A donor with mass ratio 0.25 in a magnetic field of 5, odd in z: a lower bound from the local energy, built term by term

An electron moves at distance r from a charge 1 fixed at the origin, and at distance ρ from the z axis. Its mass is 0.25 along z and 1 across, so throughout, the z terms of ∇² and of products of gradients are divided by 0.25. A magnetic field of strength 5 is parallel to z. In the symmetric gauge, and with spin left out, it adds 5²/8 times the squared distance from the axis. E is the lowest level with angular momentum 0 about the z axis that is odd in z. In the crystal's effective atomic units
  H = −∇²/2 + V, with V = 25ρ²/8 − 1/r.
A large variational calculation gives E ≈ 2.38534 (computed), and the continuum for this symmetry starts at 2.5. The task is to prove a lower bound without a basis set.

The configurations are 0 ≤ ρ ≤ r. The lowest state is unique and has no nodes beyond those that its symmetry forces, so it is χ times a function of r and ρ, where χ = z. As ∇²χ = 0, ∇²(χf) = χΔf, where Δf = ∇²f + 2∇χ·∇f/χ. Then
  |∇r|² = 4 − 3ρ²/r², |∇ρ|² = 1, ∇r·∇ρ = ρ/r, Δr = 10/r + 3ρ²/r³, Δρ = 1/ρ.

The local energy of φ = χ exp(−S) is
  W = Hφ/φ = V + ΔS/2 − |∇S|²/2.
For any state ψ of this form, integration by parts gives ⟨ψ|H − W|ψ⟩ = ∫|∇ψ − ψ∇φ/φ|²/2 ≥ 0, so E ≥ inf W (Barta's inequality). Here S must be finite inside the region. It may have cusps, but no kink across a surface, which would add a delta function to W. W is concave in the coefficients of S, so optimizing them is a convex problem with one constraint for each configuration, and only a few constraints are active. Adding a multiple of f to S changes W at the rate Δf/2 − ∇S·∇f. It can raise the best bound by at most its coefficient times the sum of these rates, weighted by the active constraints' Lagrange multipliers. Limits are for ε → 0⁺. Where W diverges, the constraint is that its leading coefficient is not negative, and the rates are those of that coefficient. The rates use the printed coefficients. Multipliers and optimized values are only computed. The multipliers add up to 1, apart from those where W diverges, and negligible ones are left out. “Proved” means that W ≥ the bound, with its denominators cleared, was verified rigorously for all configurations by Bernstein subdivision. Proved bounds are rounded down, and the gaps and their percentages come from the bounds and E as printed.

Start with S = αr, for which
  W = (5α − 1)/r + 3αρ²/(2r³) − 2α² + 3α²ρ²/(2r²) + 25ρ²/8.
With α = 0.2, E ≥ −0.1 is proved, which leaves a gap of 2.5 to the computed E.
At the optimum, the active constraints are:
  (1) r = 5, ρ = 0 (along the axis): W = −2α² + α − 1/5, multiplier 0.8
  (2) r = 1/ε, ρ = 0 (far away, along the axis): W → −2α², multiplier 0.2
Constraint (1) lies on ρ = 0, where
  W = (5α − 1)/r − 2α².

Each new term comes from a scan of simple ones, with constants sized from the variational wave function. Every candidate in turn is added, with all the coefficients roughly optimized, and one is picked by how much of the gap it closes, with a penalty for a long Δf. The other candidates shown are sampled afterwards, favouring those that gain, but leaving out any that beat it or nearly tie. Pairs of the candidates shown are tried too, though some may be skipped. A pair is kept only if it looks clearly better than those tried that include the term picked and have no tiny coefficient. The search also tries dropping a term that it added earlier, or changing any constant in it. These tries are reported only when they are adopted.

Round 1. About 55 candidates are tried for a term βf, including these:
  f = ln(200 + r² − ρ²), Δf = 24/(200 + r² − ρ²) − 16r²/(200 + r² − ρ²)² + 16ρ²/(200 + r² − ρ²)².
  f = ρ², Δf = 4.
  f = ln(50 + r² − ρ²), Δf = 24/(50 + r² − ρ²) − 16r²/(50 + r² − ρ²)² + 16ρ²/(50 + r² − ρ²)².
  f = rρ²/(2 + r), Δf = 4r/(2 + r) + 14ρ²/(r(2 + r)) + 3ρ⁴/(r³(2 + r)) + 3ρ⁴/(r²(2 + r)²) − 22ρ²/(2 + r)² + 8rρ²/(2 + r)³ − 6ρ⁴/(r(2 + r)³).
With all the coefficients optimized again:
  f | rates at (1), (2) | weighted sum | best β | bound
  ln(200 + r² − ρ²) | 0.014, 0 | 0.011 | no gain (meaning under about 1% of what is left to gain)
  ρ² | 2, 2 | 2 | 1.2 | 2.34
  ln(50 + r² − ρ²) | 0.018, 0 | 0.014 | no gain
  rρ²/(2 + r) | 1.4, 2 | 1.5 | 1.3 | 1.49
Keep ρ², so that S = αr + βρ².
With β = 1.208 and α = 0.2, E ≥ 2.335 is proved, which leaves a gap of 0.050.
At the optimum, the active constraints are:
  (1) r = 1/ε, ρ = 0 (far away, along the axis): W → 2β − 2α², multiplier 0.62
  (2) r = 1.5, ρ = 1.2 (at 53° to the axis): W = −1.04α² − 1.92αβ − 2.88β² + 298α/75 + 2β + 23/6, multiplier 0.27
  (3) r = 2.3, ρ = 0 (along the axis): W = −2α² + 50α/23 + 2β − 10/23, multiplier 0.11

Round 2. About 55 candidates are tried for a term γf, including these:
  f = ρ²/(2 + ρ), Δf = 4/(2 + ρ) − 5ρ/(2 + ρ)² + 2ρ²/(2 + ρ)³.
  f = ρ²/(2 + r), Δf = 4/(2 + r) − 14ρ²/(r(2 + r)²) − 3ρ⁴/(r³(2 + r)²) − 6ρ⁴/(r²(2 + r)³) + 8ρ²/(2 + r)³.
  f = ρ²/(0.5 + ρ), Δf = 4/(0.5 + ρ) − 5ρ/(0.5 + ρ)² + 2ρ²/(0.5 + ρ)³.
  f = ρ²/(20 + r²), Δf = 4/(20 + r²) − 36ρ²/(20 + r²)² + 32r²ρ²/(20 + r²)³ − 24ρ⁴/(20 + r²)³.
With all the coefficients optimized again:
  f | rates at (1), (2), (3) | weighted sum | best γ | bound
  ρ²/(2 + ρ) | 1, −1.5, 1 | 0.33 | 0.14 | 2.351
  ρ²/(2 + r) | 0, −1.8, 0.47 | −0.43 | −0.16 | 2.363
  ρ²/(0.5 + ρ) | 4, −2.4, 4 | 2.3 | 0.030 | 2.350
  ρ²/(20 + r²) | 0, −0.27, 0.079 | −0.064 | −0.73 | 2.365
Keep ρ²/(20 + r²), so that S = αr + βρ² + γρ²/(20 + r²).
With γ = −0.73, β = 1.237 and α = 0.227, E ≥ 2.363 is proved, which leaves a gap of 0.022.
At the optimum, the active constraints are:
  (1) r = 4.4, ρ = 0 (along the axis): W = −2α² + 25α/22 + 2β + 25γ/492 − 5/22, multiplier 0.95
  (2) r = 2.3, ρ = 2.3 (perpendicular to the axis): multiplier 0.04
  (3) r = 4.4, ρ = 4.4 (perpendicular to the axis): multiplier 0.01
Constraint (2) lies on r = ρ, where
  W = (13α − 2)/(2ρ) + 2β + 25ρ²/8 + 2γ/(20 + ρ²) − 18γρ²/(20 + ρ²)² + 4γρ⁴/(20 + ρ²)³ − (α + 2βρ + 2γρ/(20 + ρ²) − 2γρ³/(20 + ρ²)²)²/2.

Round 3. About 50 candidates are tried for a term δf, including these:
  f = ρ⁴/r³, Δf = 16ρ²/r³ − 6ρ⁴/r⁵ − 45ρ⁶/r⁷.
  f = rρ²/(20 + r), Δf = 4r/(20 + r) + 14ρ²/(r(20 + r)) + 3ρ⁴/(r³(20 + r)) + 3ρ⁴/(r²(20 + r)²) − 22ρ²/(20 + r)² + 8rρ²/(20 + r)³ − 6ρ⁴/(r(20 + r)³).
  f = ρ²/r, Δf = 4/r − 6ρ²/r³ − 9ρ⁴/r⁵.
  f = ρ⁴/r², Δf = 16ρ²/r² − 12ρ⁴/r⁴ − 24ρ⁶/r⁶.
With all the coefficients optimized again:
  f | rates at (1), (2), (3) | weighted sum | best δ | bound
  ρ⁴/r³ | 0, −13, −15 | −0.67 | −0.087 | 2.3765
  rρ²/(20 + r) | 0.36, −3.0, −23 | −0.008 | no gain
  ρ²/r | 0.45, −8.2, −12 | −0.021 | no gain
  ρ⁴/r² | 0, −37, −110 | −2.6 | −0.0078 | 2.3792
Keep ρ⁴/r², so that S = αr + βρ² + γρ²/(20 + r²) + δρ⁴/r².
With δ = −0.008, γ = −0.8, β = 1.2452 and α = 0.236, E ≥ 2.379 is proved, which leaves a gap of 0.0063.
At the optimum, the active constraints are:
  (1) r = 4.31, ρ = 0.62 (at 8° to the axis): multiplier 0.9796
  (2) r = 2.8, ρ = 1.1 (at 23° to the axis): multiplier 0.01
  (3) r = 1/ε, ρ = 0 (far away, along the axis): W → 2β − 2α², multiplier 0.01
  (4) r = 6, ρ = 6 (perpendicular to the axis): multiplier 0.0004

Round 4. About 50 candidates are tried for a term ηf, including these:
  f = ρ³/(2 + r), Δf = 9ρ/(2 + r) − 16ρ³/(r(2 + r)²) − 3ρ⁵/(r³(2 + r)²) − 6ρ⁵/(r²(2 + r)³) + 8ρ³/(2 + r)³.
  f = ln(50 + r²), Δf = 28/(50 + r²) − 16r²/(50 + r²)² + 12ρ²/(50 + r²)².
  f = ρ⁴/(20 + r)⁴, Δf = 16ρ²/(20 + r)⁴ − 72ρ⁴/(r(20 + r)⁵) − 12ρ⁶/(r³(20 + r)⁵) − 60ρ⁶/(r²(20 + r)⁶) + 80ρ⁴/(20 + r)⁶.
  f = ln(2 + r), Δf = 10/(r(2 + r)) + 3ρ²/(r³(2 + r)) − 4/(2 + r)² + 3ρ²/(r²(2 + r)²).
  f = ρ²/(2 + ρ).
  f = ρ³/(2 + r)², Δf = 9ρ/(2 + r)² − 32ρ³/(r(2 + r)³) − 6ρ⁵/(r³(2 + r)³) − 18ρ⁵/(r²(2 + r)⁴) + 24ρ³/(2 + r)⁴.
With all the coefficients optimized again:
  f | rates at (1), (2), (3), (4) | weighted sum | best η | bound
  ρ³/(2 + r) | 0.16, −1.1, 0, −150 | 0.086 | no gain
  ln(50 + r²) | 0.028, 0.040, 0, −1.9 | 0.027 | 0.19 | 2.3823
  ρ⁴/(20 + r)⁴ | 0.0000045, −0.000020, 0, −0.022 | −0.0000046 | no gain
  ln(2 + r) | −0.047, −0.086, 0, −1.8 | −0.048 | −0.039 | 2.3802
  ρ²/(2 + ρ) | −0.089, −1.2, 1, −14 | −0.095 | no gain
  ρ³/(2 + r)² | 0.026, −0.22, 0, −13 | 0.018 | 0.0039 | 2.3792
Keep ln(50 + r²), so that S = αr + βρ² + γρ²/(20 + r²) + δρ⁴/r² + η ln(50 + r²).
With η = 0.2, δ = −0.008, γ = −0.82, β = 1.24554 and α = 0.2045, E ≥ 2.3822 is proved, which leaves a gap of 0.0031.

In all, S = 0.2045r + 1.24554ρ² − 0.82ρ²/(20 + r²) − 0.008ρ⁴/r² + 0.2 ln(50 + r²)
gives E ≥ 2.3822. The gap is 0.13% of the first one, and 2.7% of the binding energy. Optimized, all the terms give 2.3823, and leaving out one that was added earlier would give:
  without ρ²: −0.1
  without ρ²/(20 + r²): 2.357
  without ρ⁴/r²: 2.3697